Closed-form bounds for a 2×7 ladder in the Hubbard model

The 14 sites have one orbital each, and the 19 bonds are 1–2–…–7, 8–9–…–14, 1–8, 2–9, 3–10, 4–11, 5–12, 6–13 and 7–14. The Hamiltonian is H = −t Σ hᵢⱼ + U Σ nᵢ↑nᵢ↓, where hᵢⱼ = Σσ (c†ᵢσ cⱼσ + h.c.) hops along a bond. Here t = 1 and U = 4, so energies are in units of t.

We bracket E₀, the lowest energy of this finite lattice model with 14 electrons, from the bond graph and its spectrum. Working figures are rounded, while bounds come from interval arithmetic.

Bounds are rounded outwards (lower ones down, upper ones up), and working figures to the nearest. Gaps and percentages come from the printed bounds.

The graph is bipartite, with the seven sites 1, 3, 5, 7, 9, 11 and 13 on one sublattice and seven on the other, so by Lieb's theorem the ground state has spin 0. Its adjacency matrix A has no zero eigenvalues, and the eigenvalues are ±x, where y = x² solves y⁷ − 19y⁶ + 125y⁵ − 343y⁴ + 391y³ − 181y² + 27y − 1 = 0. So x = 2.8478, 2.4142, 1.7654, 1, 0.8478, 0.4142 and 0.2346. Dropping the repulsion gives E₀ ≥ −2Σx ≥ −19.048.

At half filling the repulsion equals 2Σ(nᵢ − 1)². Give each site all of its repulsion and half of each hop. Its d neighbours act as one orbital with hopping √d/2, so that star's lowest energy is 1 − √(1 + d). With four of degree 2 and 10 of degree 3, E₀ ≥ −4×0.7321 − 10×1.0000 = −12.9284.

Langer and Mattis's bound splits H − 14 by spin, into two copies of Tσ + Σsᵢ(nᵢσ − ½), where Tσ is one spin's hopping and sᵢ = 2nᵢ,−σ − 1 = ±1 is conserved. With s the diagonal matrix of those signs, each is at least −½tr√(A² + 1 − (As + sA)). Changing sign on one sublattice reverses only the last term, so by concavity it can be dropped:
E₀ ≥ 14 − tr√(A² + 1) ≈ 14 − 2(3.0183 + 2.6131 + 2.0289 + 1.4142 + 1.3110 + 1.0824 + 1.0272) = −10.9902, and the certified bound is E₀ ≥ −10.991.

Counting closed walks avoids the eigenvalues. From tr A² = 38, Jensen's inequality gives E₀ ≥ 14 − 14√(19/7 + 1) ≥ −12.982. The graph has 19 bonds, 34 two-bond paths, 62 three-bond paths, 10 three-armed stars, six 4-cycles, 20 tailed 4-cycles and five 6-cycles, so tr A⁴ = 2×19 + 4×34 + 8×6 = 222 and tr A⁶ = 2×19 + 12×34 + 6×62 + 12×10 + 48×6 + 12×20 + 12×5 = 1526. The Gauss rule with these moments of y = x² has nodes at the roots of 13y² − 101y + 68, 0.7446 and 7.0246, with weights 9.6090 and 4.3910. It can only overestimate √(y + 1), whose fourth derivative is negative, so E₀ ≥ −11.131, which recovers 93% of the 1.991 that Jensen lost.

For upper bounds, let the two spins fill the negative levels of −A with opposite staggered potentials ±Δ. At Δ = 1.5, with ω = √(x² + Δ²), each eigenvalue ±x contributes −x²/ω to the hopping energy and Δ/ω to the total staggered moment.

x | eigenvalues | ω | x²/ω | Δ/ω
2.8478 | 2 | 3.219 | 2.519 | 0.466
2.4142 | 2 | 2.842 | 2.051 | 0.528
1.7654 | 2 | 2.317 | 1.345 | 0.647
1.0000 | 2 | 1.803 | 0.555 | 0.832
0.8478 | 2 | 1.723 | 0.417 | 0.871
0.4142 | 2 | 1.556 | 0.110 | 0.964
0.2346 | 2 | 1.518 | 0.036 | 0.988

The hopping energy is −14.066, and the moment per site is m = 0.7566. Each site's double occupancy is (1 − mᵢ²)/4, and uneven moments only lower the total, so this spin-density wave's repulsion is at most 14(1 − m²) ≈ 5.986, and E₀ ≤ −8.080. A self-consistent unrestricted determinant reaches −8.090, with |n↑ − n↓| = 0.81 (1, 7, 8, 14) and 0.74 (2, 3, 4, 5, 6, 9, 10, 11, 12, 13) on the sites in brackets.

The free determinant Φ can also be mixed with Σ(nᵢ↑ − ½)(nᵢ↓ − ½)Φ. Φ's bond orders pᵢⱼ = (sign A)ᵢⱼ are 0.489 (1–2), 0.677 (1–8), 0.680 (2–3), 0.250 (2–9), 0.462 (3–4), 0.323 (3–10) and 0.500 (4–11) up to symmetry. Before rounding, they have Σp⁴ = 2.000 over all pairs and Σp³ = 2.964 over bonds. By Wick's theorem the new state has norm² v = (14 + 2×2.000)/16 = 1.125, and lies (19.048 + 2×2.964)/(4v) = 5.550 above Φ. This two-state mixture has about −5.048 + 2.775 − √(2.775² + 16v), and gives E₀ ≤ −7.342.

A product of singlets puts the two-electron ground state on 1–8, 2–9, 3–10, 4–11, 5–12, 6–13 and 7–14 (2 − √8 = −0.8284 each). The other 12 bonds average to zero, so E₀ ≤ −5.798.

With the unrestricted determinant, −10.991 ≤ E₀ ≤ −8.090, a gap of 36% of that state's binding energy from separate sites. Redoing the closed-form constructions at other U, with Δ retuned (to 0, the free determinant, for U ≤ 1), gives:

U | E₀ ≥ | ≤ spin-density wave | ≤ two-state mixture | ≤ product of singlets | gap to the best of these
0.5 | −17.452 | −17.297 | −17.348 | −12.358 | 0.60%
1 | −16.121 | −15.547 | −15.743 | −10.930 | 2.4%
2 | −13.991 | −12.254 | −12.765 | −8.652 | 9.6%
8 | −7.495 | −4.534 | 2.800 | −3.304 | 65%
16 | −4.390 | −2.346 | 22.532 | −1.723 | 87%